Spin conditions in density-matrix bounds: diphosphane (H₂PPH₂) with its H1–P1–P2–H3 dihedral at 120°, (6e, 6o)

The model geometry is C2h, with these bond lengths in Å: P1–P2 2.25; P1–H1, P1–H2, P2–H3, P2–H4 1.43. Angle: H1–P1–P2 93°. Dihedrals: H2–P1–P2–H3 −88°, H1–P1–P2–H3 180°. From there the two halves turn rigidly about P1–P2, until the dihedral H1–P1–P2–H3 is 120°. H is the Coulomb Hamiltonian of 6 electrons in the 6 natural orbitals of a CASSCF/cc-pVDZ solution, averaged equally over ³B and ¹A, with 14 inner orbitals (7 a, 7 b) kept full. This finite model is defined by its integrals in double precision, and its lower bounds say nothing about the continuum.

Orbitals (C2 labels; main atomic weights):
1 (a): σ(P1–H1, P2–H4); P 3p 51%, H1/H4 1s 46%
2 (b): σ(P1–H1, P2–H4); H1/H4 1s 51%, P 3p 45%
3 (a): σ(P1–P2); P 3p 88%, P 3s 10%
4 (b): σ*(P1–P2); P 3p 90%
5 (a): σ*(P1–H1, P2–H4); H1/H4 1s 50%, P 3p 40%
6 (b): σ*(P1–H1, P2–H4); H1/H4 1s 45%, P 3p 43%

The determinant Φ with occupations |221100⟩ and unpaired spins up lies at −683.6092 hartree. E is H's lowest triplet eigenvalue, in millihartree (mEh) from there, and −E will be called the correlation energy. How much does each way of imposing the spin tighten the lower bound, and can the bounds order the triplet and the singlet of this H?

Energy bounds are rounded outwards (lower ones down, upper ones up). The gaps and percentages that follow come from the printed numbers, and are rounded up where marked ≤.

⟨H⟩ is linear in the one- and two-electron density matrices (the moments), so its minimum under conditions that every state obeys is a lower bound, here certified in interval arithmetic. The minimizing moments are called the optimum. With annihilators a, occupations n = a†a and their total N, ⟨B†B⟩ ≥ 0 for any linear combination B of monomials aa (D), a†a† (Q) or a†a (G). For aaa (T1) or a†aa (T2), the three-electron terms cancel in ⟨B†B + BB†⟩ ≥ 0. T2′ is ⟨B†B + CC†⟩ ≥ 0, where C is of type a†aa and B adds single annihilators to it.

Full CI (99 ³B functions) gives a state Ψ with the leading weights |221100⟩ 0.974, |111111⟩ 0.011, |201120⟩ 0.0036, |021120⟩ 0.0031, |201102⟩ 0.0030, |021102⟩ 0.0018 and occupations 1.977, 1.974, 1.000, 1.000, 0.027, 0.023. Ψ proves E ≤ −31.964 and is numerically exact, so a lower bound's gap to that is its own slack. The lowest singlet (¹A, led by |222000⟩ 0.958, |220200⟩ 0.018) is at most −216.849, the lowest quintet (⁵A, led by |211110⟩ 0.704, |121101⟩ 0.284) is at most 432.5 and the lowest septet (⁷B, led by |111111⟩ 1.00) is at most 928.1.

With only ⟨X(N − 6)⟩ = 0, for X = 1 or a†a, every spin is admitted, so the singlet caps the bound at −216.849. ⟨X(S_z − 1)⟩ = 0 admits every S ≥ 1. ⟨S²⟩ = 2 on spin-averaged moments admits mixtures, such as 5/6 singlet and 1/6 septet (5/6×0 + 1/6×12 = 2). Those trial states give 5/6×(−216.849) + 1/6×928.1 ≈ −26.0, which is above E, so this mixture does no harm. One can also fix ⟨S²⟩ together with any S_z of the triplet. In the top component, S_z = 1, which is Ψ's and has 4 ↑ and 2 ↓ electrons, ⟨S₋S₊⟩ = 2 − 1×2 = 0, so ⟨XS₊⟩ = 0 as well.

Lower bounds on E, with gaps over the correlation energy:
imposed | moments | DQG | DQG+T1 | DQG+T1+T2′ | seconds | ⟨S²⟩ at DQG
no spin | 201 | −218.8 (585%) | −217.1 (579%) | −216.9 (579%) | 0.04/0.07/0.4 | 0.00
S², averaged | 201 | −53.0 (66%) | −32.564 (1.9%) | −32.218 (0.79%) | 0.04/0.08/0.4 | 2.00
S_z = 1 alone | 498 | −32.124 (0.50%) | −31.994 (0.094%) | −31.966 (≤ 0.0063%) | 0.2/0.3/2.0 | 2.00
S², S_z = 0 | 498 | −53.0 (66%) | −32.464 (1.6%) | −32.140 (0.55%) | 0.1/0.3/1.9 | 2.00
S², S_z = 1, S₊ | 498 | −32.118 (0.48%) | −31.993 (0.091%) | −31.966 (≤ 0.0063%) | 0.2/0.3/1.8 | 2.00

The top component closes 99.3% of the averaged DQG gap. In a true triplet, the projection theorem gives that component's n↑, n↓ = n/2 ± 1/2 ⟨s·S⟩ for an orbital with occupation n and spin s. At the DQG optima (uncertified):
orbital | n↑, n↓ in Ψ | top component | averaged n | averaged ⟨s·S⟩ | implied n↑, n↓
1 | 0.989, 0.988 | 0.989, 0.988 | 1.882 | 0.178 | 1.030, 0.852
2 | 0.987, 0.987 | 0.987, 0.986 | 1.882 | 0.172 | 1.027, 0.855
3 | 0.999, 0.001 | 0.999, 0.001 | 1.446 | 0.651 | 1.049, 0.398
4 | 0.999, 0.001 | 0.999, 0.001 | 0.555 | 0.652 | 0.604, −0.049
5 | 0.014, 0.013 | 0.014, 0.013 | 0.118 | 0.172 | 0.145, −0.027
6 | 0.012, 0.011 | 0.012, 0.011 | 0.117 | 0.176 | 0.147, −0.030
No triplet has n₁↑ = 1.030, n₂↑ = 1.027, n₃↑ = 1.049, n₄↓ = −0.049, n₅↓ = −0.027 or n₆↓ = −0.030.

Even in the top component, the DQG optimum violates T1, for example on orbitals 1, 2 [σ(P1–H1, P2–H4)] and 4 [σ*(P1–P2)]. Take B₁ = a₄↓a₂↑a₁↑ and B₂ = a₄↓a₄↑a₁↑ (braces are anticommutators).
rounded mean of | Ψ | DQG
{B₁†, B₁} = n₁↑n₂↑n₄↓ + (1−n₁↑)(1−n₂↑)(1−n₄↓) = 1 − n₁↑ − n₂↑ − n₄↓ + n₁↑n₂↑ + n₁↑n₄↓ + n₂↑n₄↓ | 0.00079 | 0.00066
{B₂†, B₂} = n₁↑n₄↑n₄↓ + (1−n₁↑)(1−n₄↑)(1−n₄↓) | 0.00015 | 0.00001
{B₁†, B₂} = [n₁↑n₄↓ − (1−n₁↑)(1−n₄↓)]a†₂↑a₄↑ = −(1 − n₁↑ − n₄↓)a†₂↑a₄↑ | 0.00022 | 0.00030
In the last column the cross term's size exceeds the Cauchy–Schwarz limit √(0.00066×0.00001) = 0.00008. For B = B₁ − 2B₂, ⟨B†B + BB†⟩ = 0.00066 + 4×0.00001 − 4×0.00030 = −0.00050, against 0.00051 in Ψ. Alone, this 2×2 block gains next to nothing.

With averaged moments, the DQG optimum violates T1, for example on orbitals 2 [σ(P1–H1, P2–H4)] and 5, 6 [σ*(P1–H1, P2–H4)]. Take B₁ = a₅↓a₅↑a₂↑ and B₂ = a₆↓a₆↑a₂↑.
rounded mean of | averaged Ψ | DQG
{B₁†, B₁} = n₂↑n₅↑n₅↓ + (1−n₂↑)(1−n₅↑)(1−n₅↓) = 1 − n₂↑ − n₅↑ − n₅↓ + n₂↑n₅↑ + n₂↑n₅↓ + n₅↑n₅↓ | 0.007 | 0.000
{B₂†, B₂} = n₂↑n₆↑n₆↓ + (1−n₂↑)(1−n₆↑)(1−n₆↓) | 0.006 | −0.001
{B₁†, B₂} = [n₂↑ + (1−n₂↑)]a†₅↑a†₅↓a₆↓a₆↑ = a†₅↑a†₅↓a₆↓a₆↑ | 0.006 | 0.015
The last column's −0.001 for B₂ is already impossible, and the cross term makes it worse. For B = B₁ − B₂, ⟨B†B + BB†⟩ = 0.000 − 0.001 − 2×0.015 = −0.031, against 0.001 in the averaged Ψ.

With averaged moments, the DQG optimum violates T2, for example on orbitals 3 [σ(P1–P2)] and 5, 6 [σ*(P1–H1, P2–H4)]. Take B₁ = a†₆↓a₅↑a₃↓ and B₂ = a†₅↓a₆↑a₃↓.
rounded mean of | averaged Ψ | DQG
{B₁†, B₁} = n₃↓n₅↑(1−n₆↓) + (1−n₃↓)(1−n₅↑)n₆↓ = n₆↓ + n₃↓n₅↑ − n₃↓n₆↓ − n₅↑n₆↓ | 0.007 | 0.005
{B₂†, B₂} = n₃↓(1−n₅↓)n₆↑ + (1−n₃↓)n₅↓(1−n₆↑) | 0.007 | 0.005
{B₁†, B₂} = −[n₃↓ + (1−n₃↓)]a†₅↑a†₅↓a₆↓a₆↑ = −a†₅↑a†₅↓a₆↓a₆↑ | −0.006 | −0.015
In the last column the cross term's size exceeds the Cauchy–Schwarz limit √(0.005×0.005) = 0.005. For B = B₁ + B₂, ⟨B†B + BB†⟩ = 0.005 + 0.005 − 2×0.015 = −0.020, against 0.002 in the averaged Ψ.

The singlet is bounded with averaged moments and ⟨S²⟩ = 0. With the top component's bounds and the two trial energies, that encloses its height above the triplet.
conditions | singlet ≥ | at least | at most
DQG | −218.734 | −218.734 − (−31.964) = −186.770 | −216.849 − (−32.118) = −184.731
DQG+T1 | −217.026 | −217.026 − (−31.964) = −185.062 | −216.849 − (−31.993) = −184.856
DQG+T1+T2′ | −216.859 | −216.859 − (−31.964) = −184.895 | −216.849 − (−31.966) = −184.883
DQG proves that the singlet is the lower of the two in these orbitals, and the last rung pins the splitting to a width of 0.012, or 0.0065% of the trial energies' difference.